Anticommuting sets for five Pauli strings on three qubits

Each site has a spin ½ with Pauli matrices X, Y, Z, and a string is a product of these. Enclose the lowest eigenvalue E₀ of
  (a) H = X₂ + Z₂ − X₁X₃ − Z₁Z₃ − Y₁Z₂Y₃
  (b) H = −X₂ + 3Z₂ + X₁X₃ − 3Z₁Z₃ − 2Y₁Z₂Y₃
  (c) H = −X₂ − 3Z₂ − 3X₁X₃ + 3Z₁Z₃ − 3Y₁Z₂Y₃

Bounds are rounded outwards (lower ones down, upper ones up). Percentages come from the rounded numbers as printed.

(a) Giving each term its own lowest eigenvalue, E₀ ≥ −5. These terms anticommute:
  X₂ with Z₂, Y₁Z₂Y₃
A sum Σ aP of mutually anticommuting strings squares to Σ a², so it is at least −√(Σ a²). Splitting the terms into such groups,
  X₂ + Z₂ ≥ −√(1 + 1) = −√2
  −X₁X₃ − Z₁Z₃ − Y₁Z₂Y₃ ≥ −3 (term by term)
and E₀ ≥ −3 − √2 ≥ −4.4143.

Putting a = ⟨P⟩ gives Σ⟨P⟩² ≤ 1 on any such set. These inequalities can be added with weights, even where the sets overlap. The weighted sets
  1 × {X₂, Z₂}
  1 × {X₁X₃}
  1 × {Z₁Z₃}
  1 × {X₂, Y₁Z₂Y₃}
add up to 2⟨X₂⟩² + ⟨Z₂⟩² + ⟨X₁X₃⟩² + ⟨Z₁Z₃⟩² + ⟨Y₁Z₂Y₃⟩² ≤ 4. By Cauchy–Schwarz, with each squared coupling divided by its coefficient in that sum,
  ⟨H⟩² ≤ 4·(1/2 + 1 + 1 + 1 + 1) = 18,
so E₀ ≥ −3√2 ≥ −4.2427.

For an upper bound, take these blocks side by side (unnormalized, with Z = 1 on ↑):
  |↑↑⟩ + |↓↓⟩ on sites 1 and 3, with ⟨X₁X₃⟩ = ⟨Z₁Z₃⟩ = 1, ⟨Y₁Y₃⟩ = −1
  |↑⟩ − 4|↓⟩ on site 2, with ⟨X₂⟩ = −8/17, ⟨Z₂⟩ = −15/17
A term's mean is the product of its parts' means in the blocks. This gives ⟨H⟩ = −8/17 − 15/17 − 1 − 1 − (−1)·(−15/17) = −72/17 ≤ −4.2352.

Hence −4.2427 ≤ E₀ ≤ −4.2352, a gap of 0.18% of the trial energy's depth below the spectrum's mean (at 0). Numerically (uncertified) E₀ ≈ −4.23607, so the lower bound has 88% of the slack. In the numerical ground state the sets have Σ⟨P⟩² ≈ 1.00, 1.00, 1.00, 1.00. Equality in the bound would need, among other things, ⟨Z₂⟩ ≈ −0.94, ⟨Y₁Z₂Y₃⟩ ≈ 0.94 and ⟨X₂⟩ ≈ −0.47, where that state has −0.89, 0.89 and −0.45.

(b) Term by term, E₀ ≥ −10. Grouping the terms,
  −X₂ + 3Z₂ ≥ −√(1 + 9) = −√10
  X₁X₃ − 3Z₁Z₃ − 2Y₁Z₂Y₃ ≥ −6 (term by term)
and E₀ ≥ −6 − √10 ≥ −9.1623.

The weighted sets
  3 × {X₂, Z₂}
  1 × {X₁X₃}
  3 × {Z₁Z₃}
  2 × {X₂, Y₁Z₂Y₃}
add up to 5⟨X₂⟩² + 3⟨Z₂⟩² + ⟨X₁X₃⟩² + 3⟨Z₁Z₃⟩² + 2⟨Y₁Z₂Y₃⟩² ≤ 9. By Cauchy–Schwarz,
  ⟨H⟩² ≤ 9·(1/5 + 9/3 + 1 + 9/3 + 4/2) = 414/5,
so E₀ ≥ −9.0995.

For an upper bound, start from the state with Z₂ = Y₁Y₃ = −1, Z₁Z₃ = 1. With c = cos θ and s = sin θ, U = exp(iθG/2) has U†PU = cP + i·sPG if P anticommutes with G. Apply U for
  G = Y₂, c₁ = 40/41, s₁ = 9/41
Only products of the fixed strings have nonzero means in the starting state, so ⟨X₂⟩ = s₁ = 9/41, ⟨Z₂⟩ = −c₁ = −40/41, ⟨X₁X₃⟩ = ⟨Z₁Z₃⟩ = 1, ⟨Y₁Z₂Y₃⟩ = c₁ = 40/41. This gives ⟨H⟩ = −9/41 + 3·(−40/41) + 1 − 3 − 2·(40/41) = −291/41 ≤ −7.0975.

Hence −9.0995 ≤ E₀ ≤ −7.0975, a gap of 28% of the trial energy's depth below the spectrum's mean (at 0). Numerically E₀ ≈ −7.0990, so the lower bound has over 99% of the slack. In the ground state the sets have Σ⟨P⟩² ≈ 1.00, 1.00, 1.00, 1.00. Equality in the bound would need, among other things, ⟨X₁X₃⟩ ≈ −0.99, where that state has 1.00.

(c) Term by term, E₀ ≥ −13. Grouping the terms,
  −X₂ − 3Z₂ ≥ −√(1 + 9) = −√10
  −3X₁X₃ + 3Z₁Z₃ − 3Y₁Z₂Y₃ ≥ −9 (term by term)
and E₀ ≥ −9 − √10 ≥ −12.1623.

The weighted sets
  1 × {X₂, Z₂}
  1 × {X₁X₃}
  1 × {Z₁Z₃}
  1 × {X₂, Y₁Z₂Y₃}
add up to 2⟨X₂⟩² + ⟨Z₂⟩² + ⟨X₁X₃⟩² + ⟨Z₁Z₃⟩² + ⟨Y₁Z₂Y₃⟩² ≤ 4. By Cauchy–Schwarz,
  ⟨H⟩² ≤ 4·(1/2 + 9 + 9 + 9 + 9) = 146,
so E₀ ≥ −√146 ≥ −12.0831.

For an upper bound, take these blocks side by side:
  |↑↓⟩ + |↓↑⟩ on sites 1 and 3, with ⟨X₁X₃⟩ = ⟨Y₁Y₃⟩ = 1, ⟨Z₁Z₃⟩ = −1
  7|↑⟩ + |↓⟩ on site 2, with ⟨X₂⟩ = 7/25, ⟨Z₂⟩ = 24/25
This gives ⟨H⟩ = −7/25 − 3·(24/25) − 3 + 3·(−1) − 3·(24/25) = −12.04.

Hence −12.0831 ≤ E₀ ≤ −12.04, a gap of 0.36% of the trial energy's depth below the spectrum's mean (at 0). Numerically E₀ ≈ −12.0828, so the upper bound has over 99% of the slack.